Closed-form bounds for a C₁₉H₁₅ radical with three hexagons in the Hubbard model

The molecule is C₁₉H₁₅, with the SMILES [CH2]c1ccc(C=Cc2ccc3ccccc3c2)cc1. Its 19 carbons, numbered in that order, have one π orbital each, and the 21 bonds are 1–2–…–17, 18–19, 2–19, 5–18, 8–17 and 11–16. The Hamiltonian is H = −t Σ hᵢⱼ + U Σ nᵢ↑nᵢ↓, where hᵢⱼ = Σσ (c†ᵢσ cⱼσ + h.c.) hops along a bond. Here t = 1 and U = 6, so energies are in units of t.

We bracket E₀, the lowest energy of this finite lattice model with 19 π electrons, from the bond graph and its spectrum. Working figures are rounded, while bounds come from interval arithmetic.

Bounds are rounded outwards (lower ones down, upper ones up), and working figures to the nearest. Gaps and percentages come from the printed bounds.

The graph is bipartite, with the 10 atoms 1, 3, 5, 7, 9, 11, 13, 15, 17 and 19 on one sublattice and nine on the other, so by Lieb's theorem the ground state has spin 1/2. Its adjacency matrix A has one zero eigenvalue, and the others are ±x, where y = x² solves y⁹ − 21y⁸ + 182y⁷ − 849y⁶ + 2336y⁵ − 3909y⁴ + 3950y³ − 2301y² + 691y − 80 = 0. So x = 2.3520, 2.1967, 1.8384, 1.5315, 1.3235, 1.1446, 1, 0.7502 and 0.5410. Dropping the repulsion gives E₀ ≥ −2Σx ≥ −25.356.

Langer and Mattis's bound splits H − 28.5 by spin, into two copies of Tσ + 1.5Σsᵢ(nᵢσ − ½), where Tσ is one spin's hopping and sᵢ = 2nᵢ,−σ − 1 = ±1 is conserved. With s the diagonal matrix of those signs, each is at least −½tr√(A² + 2.25 − 1.5(As + sA)). Changing sign on one sublattice reverses only the last term, so by concavity it can be dropped:
E₀ ≥ 28.5 − tr√(A² + 2.25) ≈ 28.5 − 2(2.7896 + 2.6600 + 2.3727 + 2.1437 + 2.0004 + 1.8868 + 1.8028 + 1.6771 + 1.5946) − 1.5 = −10.8554, and the certified bound is E₀ ≥ −10.856.

Counting closed walks avoids the eigenvalues. From tr A² = 42, Jensen's inequality gives E₀ ≥ 28.5 − 19√(42/19 + 2.25) ≥ −11.628. The graph has 21 bonds, 28 two-bond paths, 35 three-bond paths, five three-armed stars and three 6-cycles, so tr A⁴ = 2×21 + 4×28 = 154 and tr A⁶ = 2×21 + 12×28 + 6×35 + 12×5 + 12×3 = 684. The Gauss rule with these moments of y = x² has nodes at the roots of 581y² − 3264y + 2506, 0.9177 and 4.7002, with weights 12.5059 and 6.4941. It can only overestimate √(y + 2.25), whose fourth derivative is negative, so E₀ ≥ −10.879, which recovers 97% of the 0.772 that Jensen lost.

For upper bounds, let the two spins fill the negative levels of −A with opposite staggered potentials ±Δ. At Δ = 2.7, with ω = √(x² + Δ²), each eigenvalue ±x contributes −x²/ω to the hopping energy and Δ/ω to the total staggered moment.

x | eigenvalues | ω | x²/ω | Δ/ω
2.3520 | 2 | 3.5808 | 1.5449 | 0.7540
2.1967 | 2 | 3.4807 | 1.3864 | 0.7757
1.8384 | 2 | 3.2665 | 1.0347 | 0.8266
1.5315 | 2 | 3.1041 | 0.7556 | 0.8698
1.3235 | 2 | 3.0069 | 0.5825 | 0.8979
1.1446 | 2 | 2.9326 | 0.4467 | 0.9207
1.0000 | 2 | 2.8792 | 0.3473 | 0.9378
0.7502 | 2 | 2.8023 | 0.2008 | 0.9635
0.5410 | 2 | 2.7537 | 0.1063 | 0.9805
0.0000 | 1 | 2.7000 | 0.0000 | 1.0000

The hopping energy is −12.8104, and the moment per atom is m = 0.88700. Each atom's double occupancy is (1 − mᵢ²)/4, and uneven moments only lower the total, so this spin-density wave's repulsion is at most 28.5(1 − m²) ≈ 6.0771, and E₀ ≤ −6.733. A self-consistent unrestricted determinant reaches −6.753, with |n↑ − n↓| = 0.95 (1), 0.89 (3, 4, 6, 7, 9, 10, 12, 13, 14, 15, 17, 18, 19) and 0.84 (2, 5, 8, 11, 16) on the atoms in brackets.

A product of singlets puts the six-electron ground state on the hexagons {2, 3, 4, 5, 18, 19} and {8, 9, 10, 11, 16, 17} (at most −2.6485 each) and the two-electron one on 6–7, 12–13 and 14–15 (3 − √13 = −0.6056 each), and leaves one electron on atom 1. The other six bonds average to zero, so E₀ ≤ −7.113.

With the product of singlets, −10.856 ≤ E₀ ≤ −7.113, a gap of 53% of that state's binding energy from separate atoms. The ground state is also a trial state at any other U′, with energy E₀ + (U′ − 6)D, where D = Σ⟨nᵢ↑nᵢ↓⟩. Langer and Mattis's bound is −18.188 at U′ = 2 and −4.364 at U′ = 18.5, so (−4.364 + 7.113)/12.5 ≤ D ≤ (−7.113 + 18.188)/4. The mean double occupancy D/19 therefore lies between 0.011 and 0.146.